Two strictly correlated dipoles in a Gaussian dot with a dome-shaped core

In the continuous plane, two dipoles have a density ρ that is the sum of a part ∝ (1 − r²/4)^(3/2) for r < 2, holding 0.5, and a part ∝ exp(−r²/9), holding 1.5. Pairs at distance d repel with w = 1/d³. V is the least mean repulsion of any plan, a joint distribution of the two positions with density ρ.

Bounds on the repulsion are rounded outwards (lower ones down, upper ones up). Gaps come from the printed numbers.

The distance is at most r₁ + r₂, with equality on opposite sides of the centre. Its mean is therefore at most ∫rρ ≈ 0.5·0.9817 + 1.5·2.659 ≈ 4.479, and as w is falling and convex, V ≥ w(∫rρ) ≥ 0.0111. Convexity also makes it best to match small radii with large ones, since swapping partners brings two distances closer together whenever one pair has both larger radii. With N(r) the mean number within r, the optimal plan has N(r₁) = t and N(r₂) = 2 − t, for t uniform in (0, 1). The two radii meet at r = 1.91.

To bound its energy, cut t into K equal slices. Since w is convex, a pair's mean repulsion in a slice is at least w at its mean distance (Jensen), and at most the chord of w there, drawn across all distances that the positions' ranges allow (w at the least, if they are unbounded). For K = 5, with the chords from unrounded radii:
t | inner radius | outer radius | mean distance | repulsion ≥ | ≤
0 to 0.2 | 0 to 0.667 | 4.26 to ∞ | 0.439 + 5.15 | 0.0057 | 0.0130
0.2 to 0.4 | 0.667 to 0.980 | 3.45 to 4.26 | 0.829 + 3.82 | 0.0099 | 0.0109
0.4 to 0.6 | 0.980 to 1.26 | 2.87 to 3.45 | 1.12 + 3.15 | 0.0128 | 0.0137
0.6 to 0.8 | 1.26 to 1.55 | 2.38 to 2.87 | 1.40 + 2.62 | 0.0153 | 0.0163
0.8 to 1 | 1.55 to 1.91 | 1.91 to 2.38 | 1.72 + 2.14 | 0.0173 | 0.0186

Averaging over the slices, with the last upper bound standing for V in gap/V:
K | V ≥ | V ≤ | gap/V | time
1 | 0.0111 | 0.1429 | 1068% | <0.01 s
2 | 0.0119 | 0.0274 | 126% | <0.01 s
5 | 0.01220 | 0.01450 | 19% | <0.01 s
20 | 0.012328 | 0.012502 | 1.4% | 0.03 s
100 | 0.0123381 | 0.0123500 | 0.096% | 0.1 s
500 | 0.01233898 | 0.01234004 | 0.0086% | 0.6 s

The dual certificate is the Kantorovich potential u, with u′(r) = w′(r + f), where f is the partner's radius, and u(∞) = 0. Then u(r₁) + u(r₂) − w(d) is greatest on the plan, where it equals 0.0470, so V = ∫ρu − 0.0470. Uncertified values:
r | N(r) | f | w(r + f) | u(r) | u(f)
0.14 | 0.009 | 6.76 | 0.0030 | 0.0469 | 0.0032
0.33 | 0.051 | 5.51 | 0.0050 | 0.0465 | 0.0055
0.57 | 0.149 | 4.56 | 0.0074 | 0.0457 | 0.0087
0.83 | 0.299 | 3.81 | 0.0100 | 0.0443 | 0.0127
1.1 | 0.486 | 3.19 | 0.0127 | 0.0422 | 0.0175
1.3 | 0.630 | 2.79 | 0.0146 | 0.0402 | 0.0213
1.5 | 0.768 | 2.45 | 0.0162 | 0.0379 | 0.0252
1.7 | 0.892 | 2.164 | 0.0173 | 0.0354 | 0.0290
2 | 1.038 | 1.83 | 0.0178 | 0.0312 | 0.0335
2.6 | 1.292 | 1.41 | 0.0155 | 0.0235 | 0.0390
3.4 | 1.585 | 1.00 | 0.0117 | 0.0157 | 0.0430
4.6 | 1.857 | 0.558 | 0.0073 | 0.0085 | 0.0457